Quantum Max Cut on a strip of 9 edge-sharing triangles, with weights

On 11 qubits, hᵢⱼ = (1 − SWAPᵢⱼ)/2 projects on a singlet. Bound the top eigenvalue λ of Σ w hᵢⱼ over the 19 edges:
w = 3 on 1–2, 4–6, 6–8, 10–11
w = 2 on 1–3, 2–3, 2–4, 3–5, 5–6, 6–7, 7–9, 8–10, 9–10, 9–11
w = 1 on 3–4, 4–5, 5–7, 7–8, 8–9

Bounds are rounded outwards (lower ones down, upper ones up). Percentages come from the printed bounds, and the share of λ that the matching achieves is rounded down.

Any state's score bounds λ from below. A maximum cut, {1,4,5,7,8,11} | {2,3,6,9,10}, misses 2–3, 4–5, 5–7, 7–8, 9–10, and scores 30/2 as a product state. Singlets on the matching 1–2, 3–5, 6–8, 7–9, 10–11 leave 1/4 on the other edges, and score 13 + 24/4 = 19.

From above, a star of d edges has Σh ≤ (d+1)/2, so the positive parts of 2⟨h⟩ − 1 form a fractional matching. Its dual, yᵢ + yⱼ ≥ w with y = 3 on {6}, 2 on {2,10} and 1 on {1,3,5,7,9,11} (0 elsewhere), gives λ ≤ (37 + 13)/2 = 25.

Squares of Hermitian operators are nonnegative, and expand by h² = h and {hᵢⱼ, hᵢₖ} = (hᵢⱼ + hᵢₖ − hⱼₖ)/2. Images are under (1 11)(2 10)(3 9)(4 8)(5 7).
  (5 − 3(h₁,₂ + h₂,₄) − 2h₂,₃)² = 25 − 13.5(h₁,₂ + h₂,₄) − 10h₂,₃ − 3(h₁,₃ + h₃,₄) − 4.5h₁,₄, weight 2, 2 images
  (8 − 5(h₁,₂ + h₂,₄) − 2h₂,₃)² = 64 − 37.5(h₁,₂ + h₂,₄) − 18h₂,₃ − 5(h₁,₃ + h₃,₄) − 12.5h₁,₄, weight 5, 2 images
  (5 − 2h₁,₃ − h₃,₄ − 4h₃,₅)² = 25 − 11h₁,₃ − 6h₃,₄ − 18h₃,₅ − h₁,₄ − 4h₁,₅ − 2h₄,₅, weight 7, 2 images
  (7 − 5h₃,₅ − h₄,₅ − 2h₅,₆ − 3h₅,₇)² = 49 − 30h₃,₅ − 8h₄,₅ − 15h₅,₆ − 21h₅,₇ − 2.5h₃,₄ − 5h₃,₆ − 7.5h₃,₇ − h₄,₆ − 1.5h₄,₇ − 3h₆,₇, weight 2, 2 images
  (5 − 3(h₄,₆ + h₆,₈) − (h₅,₆ + h₆,₇))² = 25 − 13.5(h₄,₆ + h₆,₈) − 5.5(h₅,₆ + h₆,₇) − 1.5(h₄,₅ + h₄,₇ + h₅,₈ + h₇,₈) − 4.5h₄,₈ − 0.5h₅,₇, weight 13
  (6 − 3(h₄,₆ + h₆,₈) − 2(h₅,₆ + h₆,₇))² = 36 − 16.5(h₄,₆ + h₆,₈) − 12(h₅,₆ + h₆,₇) − 3(h₄,₅ + h₄,₇ + h₅,₈ + h₇,₈) − 4.5h₄,₈ − 2h₅,₇, weight 9
  (3 − 2(h₁,₂ + h₁,₃ + h₂,₃))² = 9 − 6(h₁,₂ + h₁,₃ + h₂,₃), weight 18, 2 images
  (3 − 2(h₃,₄ + h₃,₅ + h₄,₅))² = 9 − 6(h₃,₄ + h₃,₅ + h₄,₅), weight 5, 2 images
The weighted sum is ≥ 0, with constant 2×2×25 + 2×5×64 + 2×7×25 + 2×2×49 + 13×25 + 9×36 + 2×18×9 + 2×5×9 = 2349. Dropping non-edges, each coefficient of −h should reach 108w:
  1–2, 10–11: 2×13.5 + 5×37.5 + 18×6 = 322.5, short by 1.5 each
  1–3, 9–11: 2×3 + 5×5 + 7×11 + 18×6 = 216
  2–3, 9–10: 2×10 + 5×18 + 18×6 = 218
  2–4, 8–10: 2×13.5 + 5×37.5 = 214.5, short by 1.5 each
  3–4, 8–9: 2×3 + 5×5 + 7×6 + 2×2.5 + 5×6 = 108
  3–5, 7–9: 7×18 + 2×30 + 5×6 = 216
  4–5, 7–8: 7×2 + 2×8 + 13×1.5 + 9×3 + 5×6 = 106.5, short by 1.5 each
  4–6, 6–8: 2×1 + 13×13.5 + 9×16.5 = 326
  5–6, 6–7: 2×15 + 2×3 + 13×5.5 + 9×12 = 215.5, short by 0.5 each
  5–7: 2×2×21 + 13×0.5 + 9×2 = 108.5
Since h ≤ 1, λ ≤ (2349 + 10)/108 < 21.8426.

Diagonalization certifies 20.68110 ≤ λ ≤ 20.68111. Measured from the lower end, the stars are 21% off and these squares 5.6%. At level k of a hierarchy, a semidefinite program finds the best sum of squares of degree-k polynomials in Paulis or swaps:
  Pauli level 1 (30 moments): λ ≤ 26.9216, 30% off
  swap level 1 (540 moments, 0.2 s): λ ≤ 20.9154, 1.1% off
  Pauli level 2 (540 moments, 0.4 s): λ ≤ 20.7553, 0.36% off
  swap level 1 plus products of two edges (2274 moments, 9 s): λ ≤ 20.68114, <0.001% off

Uncertified ⟨h⟩ at swap level 1 (in brackets, the top eigenstate), for one edge of each symmetry class: 0.82 (0.89) on 1–2, 0.46 (0.38) on 1–3, 0.20 (0.19) on 2–3, 0.62 (0.55) on 2–4, 0.39 (0.41) on 3–4, 0.87 (0.92) on 3–5, 0.18 (0.13) on 4–5, 0.69 (0.68) on 4–6, 0.42 (0.44) on 5–6, 0.42 (0.27) on 5–7. The relaxation puts 17.565 on the 55 pairs within {1…11}, where a total spin ≥ 1/2 allows (11 − 1)(11 + 3)/8 = 17.5. That constraint alone gives 20.9090, closing 3% of the gap.

Total spin 11/2 scores 0. For each lower total spin S, the top eigenvalue, and its bound from swap level 1 with ⟨hS²⟩ = S(S+1)⟨h⟩ imposed:
  S = 9/2, irrep [10,1], dimension 11 − 1 = 10: 6.839; bound 6.839
  S = 7/2, irrep [9,2], dimension 55 − 11 = 44: 11.568; bound 12.190
  S = 5/2, irrep [8,3], dimension 165 − 55 = 110: 16.034; bound 16.464
  S = 3/2, irrep [7,4], dimension 330 − 165 = 165: 18.523; bound 19.414
  S = 1/2, irrep [6,5], dimension 462 − 330 = 132: 20.681; bound 20.905
Only S = 1/2 has a bound reaching λ.

By the printed squares alone, the matching achieves 19/21.8426 ≥ 86.9% of λ.